Casimir bounds for Cu₈Mn₆ as a 14-site fragment of the body-centred cubic lattice

Sites 1, 2, 6, 7, 8, 9, 13, 14 are Cu²⁺ (s = 1/2); sites 3, 4, 5, 10, 11, 12 are Mn²⁺ (s = 5/2). H = Σ J Sᵢ·Sⱼ over 20 bonds (model values, cm⁻¹):
J = 10 on 1–3, 1–5, 2–4, 2–5, 3–6, 4–7, 5–6, 5–7, 5–8, 5–9, 6–10, 7–10, 8–10, 8–11, 9–10, 9–12, 10–13, 10–14, 11–13, 12–14
Bound E₀, the lowest of its 1.2×10⁷ energies, by splitting H into solvable pieces.

Bounds, including those in the coupled state's steps, are rounded outwards (lower ones down, upper ones up). Gaps, the slack and its shares come from the printed numbers.

If H is a sum of pieces, E₀ is at least the sum of their lowest eigenvalues. S(A) sums the spins on the sites A, so S(A)² = Σ s(s+1) + 2Σ Sᵢ·Sⱼ. Two such spins of sizes a and b, coupled to c (written a ⊗ b → c), have S(A)·S(B) = [c(c+1) − a(a+1) − b(b+1)]/2. Images are under the 8 symmetries generated by (8 9)(11 12)(13 14), (1 2)(3 4)(6 7) and (1 13)(2 14)(3 11)(4 12)(5 10)(6 8)(7 9).

Minimizing each bond, E₀ ≥ −20×10×(1/2)×(5/2 + 1) = −350. That would need S₆·S(3,5,10) = −3×1.75 = −5.25, below its minimum −4.25.

A star is a site with some of its neighbours. A linear program shares the couplings among stars:
  10 S₆·S(3,5,10) ≥ −10×(1/2)×(15/2 + 1) = −42.5; likewise S₇·S(4,5,10), S₈·S(5,10,11) and S₉·S(5,10,12)
  10 S₁·S(3,5) ≥ −10×(1/2)×(5 + 1) = −30; likewise S₂·S(4,5), S₁₃·S(10,11) and S₁₄·S(10,12)
So E₀ ≥ −4×42.5 − 4×30 = −290. Bicliques such as S(5,10)·S(6,7,8,9) gain nothing.

Any state's mean energy bounds E₀ from above. A collinear state with 3, 4, 5, 10, 11, 12 down satisfies every bond and gives −20×12.5 = −250. In a coupled state Sᵢ acts as gᵢS(A) (projection theorem), with g = 1 at first. Joining A to B adds the energy K times the product S(A)·S(B), where K = Σ J gᵢgⱼ over the bonds between them:
  Align S(2,7) to 1: g = 1/2.
  Align S(3,5) to 5: g = 1/2.
  Align S(8,13) to 1: g = 1/2.
  Align S(10,12) to 5: g = 1/2.
  S₁ with S(3,5), 1/2 ⊗ 5 → 9/2: product (24.75 − 0.75 − 30)/2 = −3, K = 2×10×(1/2) = 10, energy −30; g scales by (0.75 − 3)/24.75 = −1/11 and 12/11.
  S(10,12) with S₁₄, 5 ⊗ 1/2 → 9/2: product (24.75 − 30 − 0.75)/2 = −3, K = 2×10×(1/2) = 10, energy −30; g scales by (30 − 3)/24.75 = 12/11 and −1/11.
  S(1,3,5) with S(10,12,14), 9/2 ⊗ 9/2 → 9: product (90 − 24.75 − 24.75)/2 = 20.25, K = 0, energy 0; g scales by 1/2 and 1/2.
  S(1,3,5,10,12,14) with S₉, 9 ⊗ 1/2 → 17/2: product (80.75 − 90 − 0.75)/2 = −5, K = 3×10×(3/11) = 90/11, energy −450/11; g scales by (90 − 5)/80.75 = 20/19 and −1/19.
  S(1,3,5,9,10,12,14) with S₆, 17/2 ⊗ 1/2 → 8: product (72 − 80.75 − 0.75)/2 = −4.75, K = 3×10×(60/209) = 1800/209, energy −450/11; g scales by (80.75 − 4.75)/72 = 19/18 and −1/18.
  S(1,3,5,6,9,10,12,14) with S₁₁, 8 ⊗ 5/2 → 21/2: product (120.75 − 72 − 8.75)/2 = 20, K = 0, energy 0; g scales by (72 + 20)/120.75 = 16/21 and 5/21.
  S(1,3,5,6,9,10,11,12,14) with S(8,13), 21/2 ⊗ 1 → 19/2: product (99.75 − 120.75 − 2)/2 = −11.5, K = 3×10×(160/693)×(1/2) + 2×10×(5/21)×(1/2) = 450/77, energy −5175/77; g scales by (120.75 − 11.5)/99.75 = 23/21 and −2/21.
  S(1,3,5,6,8…14) with S₄, 19/2 ⊗ 5/2 → 12: product (156 − 99.75 − 8.75)/2 = 23.75, K = 0, energy 0; g scales by (99.75 + 23.75)/156 = 19/24 and 5/24.
  S(1,3,4,5,6,8…14) with S(2,7), 12 ⊗ 1 → 11: product (132 − 156 − 2)/2 = −13, K = 2×10×(5/24)×(1/2) + 3×10×(8740/43659)×(1/2) > 5.08615, energy < −66.119.
So E₀ ≤ −2×30 − 2×450/11 − 5175/77 − 66.119 < −275.14, with S = 11.

method | certified E₀ | relative gap to −286.27
20 bonds | ≥ −350.00 | 22%
+ 138 stars | ≥ −290.00 | 1.3%
+ 15 bicliques | ≥ −290.00 | 1.3%
+ mixtures of S(A)², S(B)², S(A)·S(B) on pairs, ≤ 6 connected sites, stars or bicliques (0.4 s) | ≥ −290.00 | 1.3%
SDP, ⟨O†O⟩ ≥ 0 for O linear in the spins (22 moments, <0.1 s) | ≥ −512.35 | 79%
SDP, O quadratic (585 moments, 0.6 s) | ≥ −286.65 | 0.13%
collinear | ≤ −250.00 | 13%
coupled | ≤ −275.14 | 3.9%
matrix-product state (80 multiplets kept, S = 11, 1 s) | ≤ −286.27 | 0

Uncertified ⟨Sᵢ·Sⱼ⟩, averaged over images, in the matrix-product state (coupled state in brackets): −1.54 (−1.43) on 1–3, −1.43 (−1.41) on 1–5, −1.43 (−1.36) on 3–6, −1.39 (−1.34) on 5–6, −1.37 (−1.34) on 5–8. The last split's slack, −286.27 + 290 = 3.73, divides among its pieces by how far their means in that state (from unrounded correlations) exceed their minima:
piece | mean | minimum | share with images
10 S₆·S(3,5,10) | −41.91 | −42.5 | 63%
10 S₁·S(3,5) | −29.66 | −30 | 36%
Rounding makes the shares total 99%.